Bounds from concavity in the ionic Hubbard model on the chain at n = 4/3

Spin-½ electrons move on an infinite one-dimensional lattice with sites A and B in each cell. Each cell's bonds, with the far end's cell offset in brackets, are A–B, B–A(1). Each site has two bonds.

  H = −Σ_bonds t T_ij + Σ_sites [U d_i + ε n_i],

with T_ij = Σ_σ (c†_iσ c_jσ + h.c.), n_i = n_i↑ + n_i↓ and d_i = n_i↑ n_i↓. Here t = 1 and U = 3; ε = 0.5 on A; ε = −0.5 on B. There are n = 4/3 electrons per site, or 8/3 per cell, and e is the ground-state energy per site. Let x = 0.5 be the size of ε. What do energy bounds at other values of x prove about w = ⟨∂H/∂x⟩ per site, in any ground state at x = 0.5?

Bounds on e and w are rounded outwards (lower ones down, upper ones up). Gaps come from the printed numbers.

Here w = 0.5⟨n_i on A⟩ − 0.5⟨n_i on B⟩, averaged over equivalent terms. The ground state at x = 0.5 is a trial state at any other x, so e(x) ≤ e(0.5) + (x − 0.5)w. A lower bound at a larger x therefore limits w from below, and one at a smaller x from above.

Lower bounds come from Anderson's argument. In a symmetry-averaged state equivalent terms have equal means, so one cell of H − μ Σ n_i has the same mean as any cluster operator h with the same total coefficient for each type of term. That mean is at least the lowest level of h over all particle numbers. The coefficients are optimized on the sites A0 B0 A1 B1, and then on A0 B0 A1 B1 A2 B2 A3, there with T_ij and S_i·S_j allowed on further pairs (S_i the spin at i), in 1 s a point. Sites are named by position, so B1 is site B of cell 1. Upper bounds are from matrix-product states of bond dimension up to 56. The gap between the two is given relative to the energy that the upper bound gains over uncorrelated sites, filled at random so as to minimize just the on-site terms.

At x = 0.5, with sites numbered from 1 as listed, the coefficients on four sites, at μ = 3.26, round to
  h = −0.65 T_12 − 0.87 T_23 − 0.48 T_34 + 0.71 d_1 + 2.29 d_3 + 2.54 d_2 + 0.46 d_4 − 0.67 n_1 − 2.09 n_3 − 3.12 n_2 − 0.64 n_4.
With 0, 1, 2, … electrons the lowest levels are about 0.00, −3.74, −6.48, −7.57, −8.45, −8.652, −8.653, −8.07, −7.04. The proved minimum gives e ≥ [−8.6532 + 3.26 × 8/3]/2 ≥ 0.0200. A separate certificate, not shown, has less rounded coefficients, and its own minimum over all particle numbers gives 0.0204.

At x = 1, the coefficients on four sites, at μ = 3.27, round to
  h = −0.72 T_12 − 0.88 T_23 − 0.4 T_34 + 0.83 d_1 + 2.17 d_3 + 2.73 d_2 + 0.27 d_4 − 0.63 n_1 − 1.64 n_3 − 3.76 n_2 − 0.51 n_4.
The levels are about 0.00, −4.21, −6.91, −7.93, −8.67, −8.862, −8.859, −8.21, −7.08. The proved minimum gives e ≥ [−8.8622 + 3.27 × 8/3]/2 = −0.0711. A separate certificate with less rounded coefficients gives −0.0705.

The table's other lower bounds, including all those on 7 sites, come from separate certificates that are not shown. Unless stated otherwise, what follows uses the better lower bound in each row.
x | lower bound, 4 sites | lower bound, 7 sites | upper bound | uncorrelated sites | gap
0 | 0.0514 | 0.1033 | – | – | –
0.125 | 0.0495 | 0.1015 | – | – | –
0.25 | 0.0436 | 0.0956 | 0.1249 | 0.9167 | 3.7%
0.375 | 0.0339 | 0.0854 | – | – | –
0.5 | 0.0204 | 0.0713 | 0.0996 | 0.8333 | 3.9%
0.75 | −0.0180 | 0.0313 | – | – | –
1 | −0.0705 | −0.0238 | 0.0014 | 0.6667 | 3.8%
1.5 | −0.2146 | −0.1739 | – | – | –
2 | −0.4035 | −0.3685 | – | – | –

The chords from x = 0.5 are:
  to 0: w ≤ (0.0996 − 0.1033)/0.5 ≤ −0.007
  to 0.125: w ≤ (0.0996 − 0.1015)/0.375 ≤ −0.005
  to 0.25: w ≤ (0.0996 − 0.0956)/0.25 ≤ 0.016
  to 0.375: w ≤ (0.0996 − 0.0854)/0.125 ≤ 0.114
  to 0.75: w ≥ (0.0313 − 0.0996)/0.25 ≥ −0.274
  to 1: w ≥ (−0.0238 − 0.0996)/0.5 ≥ −0.247
  to 1.5: w ≥ (−0.1739 − 0.0996) ≥ −0.274
  to 2: w ≥ (−0.3685 − 0.0996)/1.5 ≥ −0.313
So −0.247 ≤ w ≤ −0.007, from x = 1 and 0. The trial state has −0.134 (uncertified). With four sites the range is −0.315 to 0.097. The short chord to 0.75 is not the best, and over so small a step the gap 0.0283 amounts to 0.11 in w.

At x = 0.25 the best chords go to 0.75 and 0: w ≥ (0.0313 − 0.1249)/0.5 ≥ −0.188 and w ≤ (0.1249 − 0.1033)/0.25 ≤ 0.087, against −0.068 in the trial state.
At x = 1 the best chords go to 1.5 and 0.5: w ≥ (−0.1739 − 0.0014)/0.5 ≥ −0.351 and w ≤ (0.0014 − 0.0713)/0.5 ≤ −0.139, against −0.255 in the trial state.
These two ranges overlap, so they do not prove that w changes at all. Concavity also fills in the table: e(0.625) is at least the average of 0.0713 and 0.0313, so at least 0.0513, and at most 0.0996 + 0.125 × (−0.007) ≤ 0.0988.